Beyond T2 with three-electron density matrices: methyl nitrite (CH₃ONO) with C–H2 and C–H3 at 2.2 Å, (8e, 7o)

The model geometry is Cs, with these bond lengths in Å: C–O1 1.42; N–O1 1.33; N–O2 1.20; C–H1 1.09; C–H2, C–H3 1.09. Angles: N–O1–C 119°, O2–N–O1 117°, H1–C–O1 106°, H2–C–O1 110°. Dihedrals: H2–C–O1–N −60°, O2–N–O1–C 0°, N–O1–C–H1 180°. From there C–H2 and C–H3 are set to 2.2 Å, the pieces moving rigidly. H is the Coulomb Hamiltonian of 8 electrons in the 7 natural orbitals of a ¹A′ CASSCF/cc-pVDZ solution, with 12 inner orbitals (12 a′) kept full. This finite model is defined by its integrals in double precision, and its lower bounds say nothing about the continuum.

Orbitals (Cs labels; main atomic weights):
1 (a″): π(N–O1); O1 2p 86%
2 (a″): π(N–O2); O2 2p 60%, N 2p 36%
3 (a′): σ(C–H2, C–H3); C 2p 39%, H2/H3 1s 39%
4 (a″): σ(C–H2, C–H3); H2/H3 1s 61%, C 2p 36%
5 (a′): σ*(C–H2, C–H3); H2/H3 1s 61%, C 2p 23%
6 (a″): σ*(C–H2, C–H3); C 2p 56%, H2/H3 1s 38%
7 (a″): π*(N–O2); N 2p 53%, O2 2p 36%

The determinant Φ with occupations |2222000⟩ lies at −243.3023 hartree. E is H's lowest singlet eigenvalue, in millihartree (mEh) from there, and −E will be called the correlation energy. How much of the gap that the two-electron conditions leave do the four three-electron conditions close, and which of them matter?

Energy bounds are rounded outwards (lower ones down, upper ones up). The gaps and percentages that follow come from the printed numbers, except the last sentence's shares, which are rounded to add up to 100%.

⟨H⟩ is linear in the one- and two-electron density matrices (the moments), so its minimum under conditions that every state obeys is a lower bound, here certified in interval arithmetic. The minimizing moments are called the optimum. With annihilators a, occupations n = a†a and their total N, ⟨B†B⟩ ≥ 0 for any linear combination B of monomials aa (D), a†a† (Q) or a†a (G). For aaa (T1) or a†aa (T2), the three-electron terms cancel in ⟨B†B + BB†⟩ ≥ 0. The moments are spin-invariant, and obey the sum rules ⟨X(N − 8)⟩ = ⟨XS_z⟩ = 0 for X = 1 or a†a.

Full CI (260 ¹A′ functions) gives a state Ψ with the leading weights |2222000⟩ 0.675, |2211110⟩ 0.112, |2220200⟩ 0.060, |2202200⟩ 0.040, |2022002⟩ 0.033, |2220020⟩ 0.030. Ψ proves E ≤ −201.5510 and is numerically exact, so a lower bound's gap to that is its own slack. With two-electron moments alone:
conditions | E ≥ | gap | gap over −E | seconds
DQG | −207.84 | 6.289 | 3.1% | 0.1
DQG+T1 | −203.515 | 1.964 | 0.97% | 0.3
DQG+T1+T2 | −201.787 | 0.236 | 0.12% | 2.0

T1 and T2 each ask only that a sum of two squares be positive. With three-electron moments as further unknowns, each square can be held positive alone: ⟨B†B⟩ ≥ 0 for B of type aaa (D3) and a†a†a† (Q3), which add up to T1, and a†aa (E3) and a†a†a (F3), which add up to T2. The sum rules, now also with X = a†a†aa, tie the 56 electron triples to the 28 pairs. The unknowns grow from 365 to 3,903, and the new conditions are matrices of these sizes, by spatial symmetry.
operators | a′ | a″
D3, Q3, spin 1/2 | 52 | 60
D3, Q3, spin 3/2 | 20 | 15
E3, F3, spin 1/2 | 158 | 185
E3, F3, spin 3/2 | 72 | 75

Each line below adds some of them to DQG+T1+T2. An eigenvalue is the least value of a condition's mean square over B with coefficients of norm 1, and the last column has those below −10⁻⁵ of the conditions left out, at the optimum found. That optimum is uncertified. Its three-electron moments do not enter ⟨H⟩ and need not be unique, so one violated inequality can sometimes be mended at no cost, even where the whole condition cannot.
added | E ≥ | gap over −E | share of the DQG+T1+T2 gap closed | seconds | eigenvalues
D3 and Q3 | −201.781 | 0.11% | 2.5% | 55 | E3 −0.010, F3 −0.011
E3 | −201.6829 | 0.065% | 44% | 52 | D3 −0.00001, Q3 −0.0011, F3 −0.0014
F3 | −201.5997 | 0.024% | 79% | 52 | D3 −0.00023, Q3 −0.00002, E3 −0.00038
E3 and F3 | −201.5702 | 0.0095% | 92% | 60 | Q3 −0.00002
all four | −201.5683 | 0.0086% | 93% | 62 | –

With D3 and Q3, the optimum violates F3, for example on orbitals 2 [π(N–O2)] and 6 [σ*(C–H2, C–H3)]. For B = a†₂↑a†₆↑a₂↓, B†B = (1−n₂↑)n₂↓(1−n₆↑) = n₂↓ − n₂↑n₂↓ − n₂↓n₆↑ + n₂↑n₂↓n₆↑ has the mean 0.0001 in Ψ, but −0.0006 in that optimum. T2 lets this pass, because the optimum's ⟨BB†⟩ is about 0.00094, which makes up for it. Imposing this inequality alone gains next to nothing.

With E3, the optimum violates F3, for example on orbitals 1 [π(N–O1)], 2 [π(N–O2)], 4 [σ(C–H2, C–H3)], 6 [σ*(C–H2, C–H3)] and 7 [π*(N–O2)]. Take B₁ = a†₂↑a†₇↑a₁↓, B₂ = a†₁↑a†₄↑a₁↓ and B₃ = a†₁↑a†₂↑a₆↓.
rounded mean of | Ψ | optimum
B₁†B₁ = n₁↓(1−n₂↑)(1−n₇↑) = n₁↓ − n₁↓n₂↑ − n₁↓n₇↑ + n₁↓n₂↑n₇↑ | 0.002326 | 0.002378
B₂†B₂ = (1−n₁↑)n₁↓(1−n₄↑) | 0.000140 | 0.000130
B₃†B₃ = (1−n₁↑)(1−n₂↑)n₆↓ | 0.000031 | 0.000024
B₁†B₂ = n₁↓a†₁↑a†₄↑a₇↑a₂↑ | 0.000022 | 0.000027
B₁†B₃ = −(1−n₂↑)a†₁↑a†₁↓a₇↑a₆↓ | 0.000188 | 0.000241
B₂†B₃ = (1−n₁↑)a†₁↓a†₂↑a₆↓a₄↑ | 0.000000 | 0.000047
For B = B₁ + 2B₂ − 7B₃, the last column gives ⟨B†B⟩ = 0.002378 + 4×0.000130 + 49×0.000024 + 4×0.000027 − 14×0.000241 − 28×0.000047 = −0.000508, against 0.001861 in Ψ. T2 lets this pass, because the optimum's ⟨BB†⟩ is about 41, which makes up for it. Imposing this 3×3 block alone gains next to nothing.

The optima can be compared with Ψ. In this selection, n with no arrow counts both spins, and S is an orbital's spin.
rounded mean of | Ψ | all four | DQG+T1+T2 | DQG
n₁ | 1.997 | 1.997 | 1.996 | 1.990
n₂ | 1.898 | 1.898 | 1.898 | 1.896
n₃ | 1.739 | 1.739 | 1.738 | 1.719
n₄ | 1.643 | 1.643 | 1.643 | 1.655
n₅ | 0.378 | 0.378 | 0.378 | 0.371
n₆ | 0.245 | 0.245 | 0.246 | 0.265
n₇ | 0.101 | 0.101 | 0.101 | 0.103
a†₅↑a†₅↓a₄↓a₄↑ | −0.222 | −0.222 | −0.221 | −0.201
a†₇↑a†₇↓a₂↓a₂↑ | −0.209 | −0.209 | −0.209 | −0.209
a†₅↑a†₅↓a₃↓a₃↑ | −0.199 | −0.199 | −0.200 | −0.243
S₃·S₄ | −0.089 | −0.089 | −0.087 | −0.082
S₅·S₆ | −0.088 | −0.088 | −0.087 | −0.091

So −201.5683 ≤ E ≤ −201.5510. The three-electron conditions divide the gap by about 0.236/0.0173 = 14, for 31 times the run time. What is left is the sum of the certificate's squares in Ψ. In the one found, before rounding, F3 holds 54%, E3 holds 38% and Q3 holds 8%.